Handy–Bessis bounds for the potential 2/r + 0.1r (four dimensions, ℓ = 2)

A particle in four dimensions has H = ½p² + V(r), with V = 2/r + 0.1r and ħ = m = 1. Its angular momentum is ℓ = 2. Bound the lowest level of this sector, E₀.

Bounds, including derived ones, are rounded outwards (lower ones down, upper ones up). Widths and widening factors come from the printed numbers.

The reduced radial function u obeys −0.5u″ + Uu = Eu, with U = 4.375r⁻² + 2r⁻¹ + 0.1r, and vanishes at the origin like r^(7/2). The lowest state has no node, so μₜ = ∫rᵗ Gu dr, with G = r^(7/2), are the moments of a positive measure. For a test function Gh, (H − E)Gh = GR with
  R = −0.5h″ − 3.5r⁻¹h′ + (0.1r + 2r⁻¹ − E)h.
At E = E₀, ∫GRu dr = 0. Taking h = rᵗ gives
  0.1μₜ₊₁ − Eμₜ + 2μₜ₋₁ − 0.5t(t + 6)μₜ₋₂ = 0
With μ₀ = 1, in terms of E and μ₁,
  μ₋₁ = 0.5E − 0.05μ₁
  μ₂ = −20 + 17.5E − 1.75μ₁ + 10Eμ₁
  μ₃ = 80 − 200E + 175E² − 20μ₁ − 17.5Eμ₁ + 100E²μ₁
  μ₄ = 400 + 450E − 2000E² + 1750E³ + 170μ₁ − 400Eμ₁ − 175E²μ₁ + 1000E³μ₁
  μ₅ = −5600 + 11500E + 1000E² − 20000E³ + 17500E⁴ + 50μ₁ + 4050Eμ₁ − 6000E²μ₁ − 1750E³μ₁ + 10000E⁴μ₁

Their Hankel matrix must be positive, also when weighted by r⁻¹. For instance,
  μ₂ − μ₁² = −20 + 17.5E − 1.75μ₁ + 10Eμ₁ − μ₁² ≥ 0
  μ₁μ₃ − μ₂² = (−6400 + 11200E − 4900E² + 160μ₁ + 4180Eμ₁ − 2800E²μ₁ − 369μ₁² + 280Eμ₁²)/16 ≥ 0
Where that fails, some h has R > 0, which the integral above forbids at E₀. At E = 1.13,
  h = r⁵ − 1600r³ + 41000r² − 397000r + 1381000
  h′ = 5r⁴ − 4800r² + 82000r − 397000
  h″ = 20r³ − 9600r + 82000
  R = 0.1r⁶ − 1.13r⁵ − 158r⁴ + 5880.5r³ − 89230r² + 690310r − 2682530 + 4151500r⁻¹
R is positive for r > 0, with minimum 190 at r ≈ 10.3. As h > 0 too, the local energy E + R/h exceeds E, and E₀ > 1.13 (Barta).
The table has the best bounds found as more moments are used, each with an exactly checked h. Diagonalization guides the search for E. The interval's width is relative to the first excitation energy in this sector, E₁ − E₀ ≈ 0.189.

moments up to | matrix size | E₀ | width | seconds
r² | 2 | ≥ 0.893 | — | 0.03
r⁴ | 3 | ≥ 1.082 | — | 0.03
r⁶ | 4 | [1.134, 1.436] | 1.6 | 0.05
r⁸ | 5 | [1.146, 1.173] | 0.14 | 0.05
r¹⁰ | 6 | [1.149, 1.1594] | 0.055 | 0.05
r¹² | 7 | [1.1563, 1.1582] | 0.010 | 0.06
r¹⁴ | 8 | [1.15685, 1.15746] | 0.0032 | 0.06
r¹⁶ | 9 | [1.15689, 1.156998] | 5.7×10⁻⁴ | 0.07
r²⁰ | 11 | [1.1569674, 1.1569733] | 3.1×10⁻⁵ | 0.1
r²⁴ | 13 | [1.15696873, 1.15696900] | 1.4×10⁻⁶ | 0.2
r²⁸ | 15 | [1.156968930, 1.156968941] | 5.8×10⁻⁸ | 0.2

With moments up to r¹⁰: leaving out the matrix weighted by r⁻¹ widens the interval to [1.1479, 1.1597], by a factor of 1.13. Any positive factor may multiply both the measure and the test function, which changes the recursion. With moments up to r¹⁰, and factors scaled to the diagonalized state's size:

factor | E₀ | width
exp(−0.2r) | [1.1561, 1.1595] | 0.018
exp(−0.6r) | [1.1564, 1.15709] | 0.0037
exp(−1.5r) | [1.15648, 1.15707] | 0.0031

With the factor exp(−1.5r),
  R = −0.5h″ + (1.5 − 3.5r⁻¹)h′ + (0.1r − 1.125 + 7.25r⁻¹ − E)h
  0.1μₜ₊₁ − [1.125 + E]μₜ + 0.25(6t + 29)μₜ₋₁ − 0.5t(t + 6)μₜ₋₂ = 0
At E = 1.154,
  h = r⁷ + 20r⁶ − 200r⁵ + 1200r⁴ − 2800r³ + 3900r² − 1600r + 1200
  h′ = 7r⁶ + 120r⁵ − 1000r⁴ + 4800r³ − 8400r² + 7800r − 1600
  h″ = 42r⁵ + 600r⁴ − 4000r³ + 14400r² − 16800r + 7800
  R = 0.1r⁸ − 0.279r⁷ − 47.83r⁶ + 855.3r⁵ − 6684.8r⁴ + 28171.2r³ − 65948.1r² + 81541.4r − 47934.8 + 14300r⁻¹
R is positive for r > 0, with minimum 54 at r ≈ 5.22. Also h > 0, so E₀ > 1.154.
At E = 1.162,
  h = r⁷ − 32r⁶ + 330r⁵ − 1800r⁴ + 5100r³ − 6800r² + 900r + 4800
  h′ = 7r⁶ − 192r⁵ + 1650r⁴ − 7200r³ + 15300r² − 13600r + 900
  h″ = 42r⁵ − 960r⁴ + 6600r³ − 21600r² + 30600r − 13600
  R = 0.1r⁸ − 5.487r⁷ + 123.934r⁶ − 1500.21r⁵ + 10646.1r⁴ − 45268.7r³ + 111566.6r² − 140128.3r + 51297.4 + 31650r⁻¹
R is positive for r > 0, with minimum 19 at r ≈ 6.54. Here h changes sign at r ≈ 2.02 and 18.9. Kept only where h < 0, so that hR < 0, the test function is a trial state of energy below E, so E₀ < 1.162.

moments up to | E₀ with this factor | width | seconds
r² | ≥ 0.695 | — | 0.02
r⁴ | [0.996, 1.786] | 4.2 | 0.03
r⁶ | [1.146, 1.235] | 0.47 | 0.03
r⁸ | [1.1551, 1.1609] | 0.031 | 0.04
r¹⁰ | [1.15648, 1.15707] | 0.0031 | 0.05
r¹² | [1.156963, 1.157019] | 3.0×10⁻⁴ | 0.05
r¹⁴ | [1.1569645, 1.15696931] | 2.5×10⁻⁵ | 0.06
r¹⁶ | [1.156968897, 1.15696931] | 2.2×10⁻⁶ | 0.06
r²⁰ | [1.156968932, 1.156968936] | 2.1×10⁻⁸ | 0.1

Perturbation theory about the Coulomb potential −2.1/r, whose lowest state is r^(7/2) exp(−0.6r), multiplies that state by 1 + h₁ + h₂ + …, with
  h₁ = (492r − 35r²)/420
  h₂ = (1937601r² − 285460r³ + 11025r⁴)/3175200
Its partial sums, of the terms as rounded, compare with the best bounds on E₀ as follows.

order | energy term | sum | (sum − nearer bound)/(E₁ − E₀)
0 and 1 | 1249/1050 ≈ 1.1895 | 1.1895 | 0.17
2 | −387/4900 ≈ −0.0790 | 1.1105 | −0.25
3 | ≈ 0.1722 | 1.2827 | 0.67
4 | ≈ −0.7453 | 0.5374 | −3.3
5 | ≈ 4.8208 | 5.3582 | 22

Let E* be the lowest level for ℓ = 3. With test functions r^(9/2) exp(−1.5r) h,
  R = −0.5h″ + (1.5 − 4.5r⁻¹)h′ + (0.1r − 1.125 + 8.75r⁻¹ − E)h
  0.1μₜ₊₁ − [1.125 + E]μₜ + 0.25(6t + 35)μₜ₋₁ − 0.5t(t + 8)μₜ₋₂ = 0
  μ₋₁ = (45 + 40E − 4μ₁)/350
  μ₂ = (−13540 + 720E + 1503μ₁ + 1400Eμ₁)/140
  μ₃ = (−110660 − 101840E + 5760E² + 367μ₁ + 24624Eμ₁ + 11200E²μ₁)/112
At E = 1.236,
  h = r⁵ − 12r⁴ + 60r³ − 110r² − 30r + 253
  h′ = 5r⁴ − 48r³ + 180r² − 220r − 30
  h″ = 20r³ − 144r² + 360r − 220
  R = 0.1r⁶ − 3.561r⁵ + 50.582r⁴ − 362.16r³ + 1339.71r² − 2186.37r + 195.167 + 2348.75r⁻¹
R is positive for r > 0, with minimum 0.34 at r ≈ 5.74. Also h > 0, so E* > 1.236.
At E = 1.245,
  h = r⁷ − 34r⁶ + 400r⁵ − 2500r⁴ + 8400r³ − 14200r² + 6970r + 5900
  h′ = 7r⁶ − 204r⁵ + 2000r⁴ − 10000r³ + 25200r² − 28400r + 6970
  h″ = 42r⁵ − 1020r⁴ + 8000r³ − 30000r² + 50400r − 28400
  R = 0.1r⁸ − 5.77r⁷ + 139.83r⁶ − 1854r⁵ + 14693r⁴ − 71203r³ + 205651r² − 321378.9r + 199459.5 + 20260r⁻¹
R is positive for r > 0, with minimum 12 at r ≈ 4.85. Here h changes sign at r ≈ 2.34 and 18.4, so E* < 1.245.
Moments up to r²⁰ put E* in [1.242494389, 1.242494393], and E* − E₀ in [0.085525453, 0.085525461].